Entropy of multiple bonds with restricted valence on the square lattice

Each edge of the infinite square lattice has a bond order from 0 to 2, and the four orders at a vertex must sum to 1 or 3. All such assignments have weight 1. Bound κ = lim Z^(1/N), where Z sums these weights on a rectangle of N vertices, with the outgoing edges free. The entropy per vertex is ln κ.

Bounds are rounded outwards (lower ones down, upper ones up). Gaps and percentages come from the printed numbers.

Let λₙ and μₙ be the growth factors of Z per row on an open strip and on a cylinder, with rows of n vertices. Building Z column by column instead uses a matrix S that is symmetric, because the weights are mirror symmetric. Rayleigh's principle for S, with half of a strip as trial vector, gives κ^(n−m) ≥ λₙ/λₘ for even m < n, and tr Sⁿ gives κⁿ ≤ μₙ for even n (Calkin–Wilf).

Each growth factor is the top eigenvalue of a transfer matrix T, in which a row stands for the n edges that lead to the next. Rows equivalent under spatial symmetry form one class. Entry (i, j) sums the weights of all rows of class j that can follow one of class i. Rows that are forbidden, or that nothing can follow, are left out.

With no vertices a row is one free edge, so λ₀ = 3.
Strip of 1, on 0, 1, 2: T = [4 4 2; 4 2 1; 2 1 0] has the characteristic factor x³ − 6x² − 13x − 4, so λ₁ ≈ 7.7452.
Strip of 2, on 00, 01, 02, 11, 12, 22: T = [6 10 6 6 6 2; 5 9 4 3 4 1; 3 4 2 2 1 0; 6 6 4 2 2 1; 3 4 1 1 1 0; 2 2 0 1 0 0] maps (42, 32, 16, 27, 14, 8) to (930, 707, 354, 598, 311, 175), so 175/8 ≤ λ₂ ≤ 311/14. Numerically, λ₂ ≈ 22.126.
Cylinder of 2, joined both ways round, on 00, 01, 02, 11, 12, 22: T = [4 0 4 4 0 2; 0 6 0 0 3 0; 2 0 2 1 0 0; 4 0 2 2 0 1; 0 3 0 0 1 0; 2 0 0 1 0 0] has the characteristic factor x⁴ − 8x³ − 11x² + 14x + 8, so μ₂ ≈ 9.0351.
Strip of 3, on 000, 001, 002, 010, 011, 012, 020, 021, 022, 101, 102, 111, 112, 121, 122, 202, 212, 222: T = [8 16 8 7 14 8 4 10 6 6 8 9 8 4 6 2 2 2; 8 10 6 7 13 6 5 7 5 4 3 4 5 3 3 1 1 1; 4 6 2 4 6 2 3 5 2 1 1 3 1 1 1 0 0 0; 7 14 8 4 10 6 1 4 2 9 8 4 6 4 4 2 2 1; 7 13 6 5 7 5 2 5 3 4 5 3 3 2 3 1 1 1; 4 6 2 3 5 2 1 3 1 3 1 1 1 2 1 0 0 0; 4 10 6 1 4 2 0 0 0 4 6 4 4 0 0 2 1 0; 5 7 5 2 5 3 0 0 0 3 3 2 3 0 0 1 1 0; 3 5 2 1 3 1 0 0 0 1 1 2 1 0 0 0 0 0; 6 8 2 9 8 6 4 6 2 2 2 2 2 2 2 0 1 0; 4 3 1 4 5 1 3 3 1 1 0 1 1 1 0 0 0 0; 9 8 6 4 6 2 4 4 4 2 2 2 2 1 2 1 0 1; 4 5 1 3 3 1 2 3 1 1 1 1 0 1 1 0 0 0; 4 6 2 4 4 4 0 0 0 2 2 1 2 0 0 0 1 0; 3 3 1 2 3 1 0 0 0 1 0 1 1 0 0 0 0 0; 2 2 0 2 2 0 2 2 0 0 0 1 0 0 0 0 0 0; 2 2 0 2 2 0 1 2 0 1 0 0 0 1 0 0 0 0; 2 2 0 1 2 0 0 0 0 0 0 1 0 0 0 0 0 0] maps (30, 23, 11, 23, 19, 10, 12, 11, 6, 17, 8, 16, 8, 9, 5, 4, 4, 3) to (1859, 1420, 704, 1434, 1194, 621, 759, 676, 382, 1061, 522, 986, 500, 574, 324, 252, 250, 183), so 183/3 ≤ λ₃ ≤ 522/8. Numerically, λ₃ ≈ 62.396.
Cylinder of 3, on 000, 001, 002, 011, 012, 022, 111, 112, 122, 222: T = [0 15 0 0 18 0 5 0 6 0; 5 0 7 11 0 4 0 6 0 1; 0 7 0 0 6 0 2 0 1 0; 0 11 0 0 10 0 2 0 3 0; 3 0 3 5 0 1 0 2 0 0; 0 4 0 0 2 0 1 0 0 0; 5 0 6 6 0 3 0 3 0 1; 0 6 0 0 4 0 1 0 1 0; 2 0 1 3 0 0 0 1 0 0; 0 3 0 0 0 0 1 0 0 0] maps (45, 35, 18, 28, 16, 9, 26, 14, 9, 6) to (997, 785, 402, 624, 366, 198, 576, 309, 206, 131), so 131/6 ≤ μ₃ ≤ 206/9. Numerically, μ₃ ≈ 22.374.

Each eigenvalue lies between a Rayleigh quotient and the largest ratio (Tv)ᵢ/vᵢ of a positive vector (Collatz–Wielandt), and what follows uses those enclosures unrounded, or the exact values. The table skips some odd n, takes the best m, and gives the least gap so far in ln κ over the entropy, Δ ≈ 1.04 per vertex.
n | m | κ ≥ | κ ≤ | gap/Δ | time
1 | 0 | 2.5817 | – | – | <0.01 s
2 | 0 | 2.7157 | 3.0059 | 9.8% | <0.01 s
3 | 2 | 2.8200 | – | 6.1% | <0.01 s
4 | 2 | 2.8223 | 2.8323 | 0.34% | <0.01 s
5 | 4 | 2.8239 | – | 0.29% | <0.01 s
6 | 4 | 2.82401 | 2.82457 | 0.019% | <0.01 s
8 | 6 | 2.824038 | 2.824079 | 0.0014% | 0.06 s
10 | 8 | 2.8240386 | 2.8240420 | 0.00012% | 0.7 s
12 | 10 | 2.82403869 | 2.82403898 | 9.9×10⁻⁶% | 10 s

Parity matters here: λ₂/λ₁ = 2.857 exceeds κ and μ₃^(1/3) = 2.8178 is below κ. In ln κ, the row n = 4 lies 0.059% of Δ below the best lower bound and 0.28% above the best upper one, whereas the naive λ₄^(1/4) = 3.644 lies 25% above the upper.

Altogether 1.038168019 ≤ ln κ ≤ 1.038168123. Averaging each vertex weight independently, like Pauling, gives κ ≈ 9 × 20/81 = 2.2222, whose logarithm lies 23% of Δ below the lower bound.